Ground state of 3 logarithmic charges on the half-line x > −6 beside 2 fixed charges

3 classical unit charges move on the half-line x > −6, with the pair energy −ln|x − x′|. Each also has the energy U(x) = (1/2)x − 5 ln|x + 6| − ln|x|, from a uniform field, a charge 5 fixed at −6 and a charge 1 fixed at 0. Find the lowest energy E₀, and how many charges lie on each side of 0.

Bounds, including the cost of any other n, are rounded outwards (lower ones down, upper ones up). Gaps come from the printed bounds.

With the order fixed, and the number n of charges left of 0, every term is convex, so the energy lies above its tangent plane and a stationary point is that sector's minimum. Following Stieltjes, let y = Π(x − x_i). The force on x_i from the other mobile charges is y″/(2y′), and must equal U′ = 1/2 − 5/(x + 6) − 1/x. So (x² + 6x)y″ + (−x² + 6x + 12)y′ vanishes at all 3 zeros of y, and is a multiple of y. The leading power fixes the factor as −3x + λ, with λ still free.

Moving −3xy to the left leaves a tridiagonal eigenvalue problem for λ:
1 ↦ 3x
x ↦ 2x² + 6x + 12
x² ↦ x³ + 14x² + 36x
x³ ↦ 24x³ + 72x²
The leading minors of λ minus this matrix, by the three-term recursion, are
λ
λ² − 6λ − 36
λ³ − 20λ² − 24λ + 504
λ⁴ − 44λ³ + 384λ² + 1512λ − 9504

The last has 4 real roots. Each gives a y with a different n, as isolating its zeros in interval arithmetic shows, so every sector is covered. Σx and E use the unrounded zeros.
λ | Σx | zeros | n | E, at least
−5.21 | 29.21 | 3.814, 9.019, 16.377 | 0 | −38.410852
3.953 | 20.047 | −1.862, 7.146, 14.763 | 1 | −37.4438
15.517 | 8.483 | −2.709, −0.994, 12.186 | 2 | −33.5809
29.74 | −5.74 | −3.301, −1.824, −0.615 | 3 | −26.2763
Each sector attains its E, so −38.410852 ≤ E₀ ≤ −38.410851, with n = 0. Any other n costs at least 0.96 more. For n = 0, y ≈ x³ − 29.21x² + 244.6x − 563.3.

Cluster bounds, for comparison. Averaging over all subsets of m charges, E is 6/(m(m − 1)) times the mean energy of a subset in the weaker field tU, with t = (m − 1)/2. The same equation gives a subset's minimum. The last column is the gap per pair, relative to the unit coupling.
m | t | best positions | minimum | factor | lower bound | gap
2 | 1/2 | 4.552, 14.889 | −13.07242 | 3 | −39.218 | 27%